A particle in a polyiamond of 37 triangles

·· ·· ·· ·· ·· ▲A ·· ·· ·· ·· ··
·· ·· ▲B ▼C ▲D ▼E ▲F ·· ·· ·· ··
▼G ▲H ▼I ▲J ▼K ▲L ▼M ▲N ·· ·· ··
▲O ▼P ▲Q ▼R ▲S ▼T ▲U ▼V ▲W ▼X ▲Y
·· ·· ▼Z ▲a ▼b ▲c ▼d ▲e ▼f ▲g ··
·· ·· ·· ▼h ▲i ▼j ▲k ·· ·· ·· ··

These equilateral triangles of side 1 are joined along their common edges. Bound the lowest eigenvalue λ₁ of the continuum −∇² with hard walls. Where is the particle?

Bounds are rounded outwards (lower ones down, upper ones up), and the tabulated levels μ are rounded down. Gaps come from the printed bounds.

The area is 37√3/4, so Faber–Krahn gives λ₁ ≥ 1.134. Along the three lattice directions, chord lengths ℓ are at most (6, 5, 4) in R, S and V; (6, 4, 4) in Q, T and U; (5, 4, 4) in J, M, N, b and c. Each chord costs at least π²/ℓ², |∇ψ|² is 2/3 of the three squared derivatives' sum, and no triangle, listed or not, has a smaller Σ1/ℓ² than the first, so λ₁ ≥ (2π²/3)(1/36 + 1/25 + 1/16) ≥ 0.8571.

Crouzeix–Raviart functions are linear on each triangle and match only at edge midpoints. Their lowest level μ obeys μu = 16u − 4s, where s sums u over the other edges of an edge's two triangles. By Collatz–Wielandt, the largest s/u for any positive u on the 45 inner edges bounds μ from below:

edge | u | s | s/u ≤
AE | 18 | 38 + 25 = 63 | 3.500
BC | 19 | 35 + 33 = 68 | 3.579
BI | 35 | 19 + 44 + 66 = 129 | 3.686
CD | 33 | 19 + 38 + 63 = 120 | 3.637
DE | 38 | 18 + 33 + 63 + 25 = 139 | 3.658
DK | 63 | 33 + 38 + 80 + 81 = 232 | 3.683
EF | 25 | 18 + 38 + 35 = 91 | 3.640
FM | 35 | 25 + 66 + 38 = 129 | 3.686
GH | 23 | 44 + 38 = 82 | 3.566
HI | 44 | 35 + 23 + 38 + 66 = 162 | 3.682
HP | 38 | 23 + 44 + 24 + 49 = 140 | 3.685
IJ | 66 | 35 + 44 + 80 + 85 = 244 | 3.697
JK | 80 | 63 + 66 + 85 + 81 = 295 | 3.688
JR | 85 | 66 + 80 + 74 + 93 = 313 | 3.683
KL | 81 | 63 + 80 + 66 + 90 = 299 | 3.692
LM | 66 | 35 + 81 + 90 + 38 = 244 | 3.697
LT | 90 | 81 + 66 + 97 + 87 = 331 | 3.678
MN | 38 | 35 + 66 + 39 = 140 | 3.685
NV | 39 | 38 + 64 + 41 = 143 | 3.667
OP | 24 | 38 + 49 = 87 | 3.625
PQ | 49 | 38 + 24 + 74 + 44 = 180 | 3.674
QR | 74 | 85 + 49 + 44 + 93 = 271 | 3.663
QZ | 44 | 49 + 74 + 37 = 160 | 3.637
RS | 93 | 85 + 74 + 97 + 87 = 343 | 3.689
ST | 97 | 90 + 93 + 87 + 87 = 357 | 3.681
Sb | 87 | 93 + 97 + 61 + 70 = 321 | 3.690
TU | 87 | 90 + 97 + 64 + 69 = 320 | 3.679
UV | 64 | 39 + 87 + 69 + 41 = 236 | 3.688
Ud | 69 | 87 + 64 + 62 + 42 = 255 | 3.696
VW | 41 | 39 + 64 + 20 + 26 = 149 | 3.635
WX | 20 | 41 + 26 + 6 = 73 | 3.650
Wf | 26 | 41 + 20 + 22 + 13 = 96 | 3.693
XY | 6 | 20 | 3.334
Za | 37 | 44 + 61 + 31 = 136 | 3.676
ab | 61 | 87 + 37 + 31 + 70 = 225 | 3.689
ah | 31 | 37 + 61 + 15 = 113 | 3.646
bc | 70 | 87 + 61 + 62 + 47 = 257 | 3.672
cd | 62 | 69 + 70 + 47 + 42 = 228 | 3.678
cj | 47 | 70 + 62 + 22 + 19 = 173 | 3.681
de | 42 | 69 + 62 + 22 = 153 | 3.643
ef | 22 | 26 + 42 + 13 = 81 | 3.682
fg | 13 | 26 + 22 = 48 | 3.693
hi | 15 | 31 + 22 = 53 | 3.534
ij | 22 | 47 + 15 + 19 = 81 | 3.682
jk | 19 | 47 + 22 = 69 | 3.632

So μ ≥ 16 − 4×122/33 = 40/33, from IJ and LM. Liu's bound 1/λ₁ ≤ 1/μ + (0.1893h)² allows for what such functions miss on triangles of side h. With h = 1 it gives λ₁ ≥ 1.161. From above, take a continuous piecewise linear ψ with these values on the lattice with h = 1/2, where dots lie on the wall:

                         ·
                       ·   ·
             ·   ·   ·   2   ·
           ·   4   6   7   5   ·
 ·   ·   ·   7  11  13  12   7   ·
   ·   2   7  13  17  17  14   8   ·
     ·   6  12  17  20  19  14   7   ·   ·   ·
   ·   3   8  14  19  20  17  12   6   2   0   ·
 ·   ·   ·   8  14  17  17  13   8   4   ·   ·   ·
           ·   7  12  13  10   6   4   1   ·
             ·   6   8   7   ·   ·   ·   ·   ·
               ·   3   4   2   ·
                 ·   ·   ·   ·   ·

With Σψ² = 6480 and Σψψ′ = 17685 over neighbouring pairs, λ₁ ≤ 32(19440 − 17685)/(19440 + 17685) ≤ 1.513. On finer meshes, the same two methods give:

h | edges | μ | lower | upper | gap/upper | time
1/2 | 201 | 1.375 | 1.358 | 1.503 | 9.6% | 20 ms
1/4 | 846 | 1.408 | 1.403 | 1.453 | 3.4% | 30 ms
1/8 | 3468 | 1.4202 | 1.419 | 1.437 | 1.3% | 90 ms
1/16 | 14040 | 1.42479 | 1.4245 | 1.4309 | 0.45% | 1.2 s (also bounding λ₂ to λ₅)

Given λ₂ ≥ 3.26 from the last mesh, Lehmann–Goerisch with 3077 quartic functions narrows this to 1.427655 ≤ λ₁ ≤ 1.427678.

From the largest down, the probabilities in the best trial state, and in brackets those of the Crouzeix–Raviart eigenvector at h = 1 (both uncertified), are S 10.6% (10.0%), T 10.5% (9.8%), R 8.7% (8.2%), L 8.3% (7.5%), J 7.5% (7.0%), K 7.3% (6.6%), U 6.4% (6.4%), b 6.4% (6.2%), c 3.6% (4.2%), d 3.5% (4.0%), Q 3.4% (3.7%), M 3.0% (2.8%) and the other 25 together 20.8% (23.6%).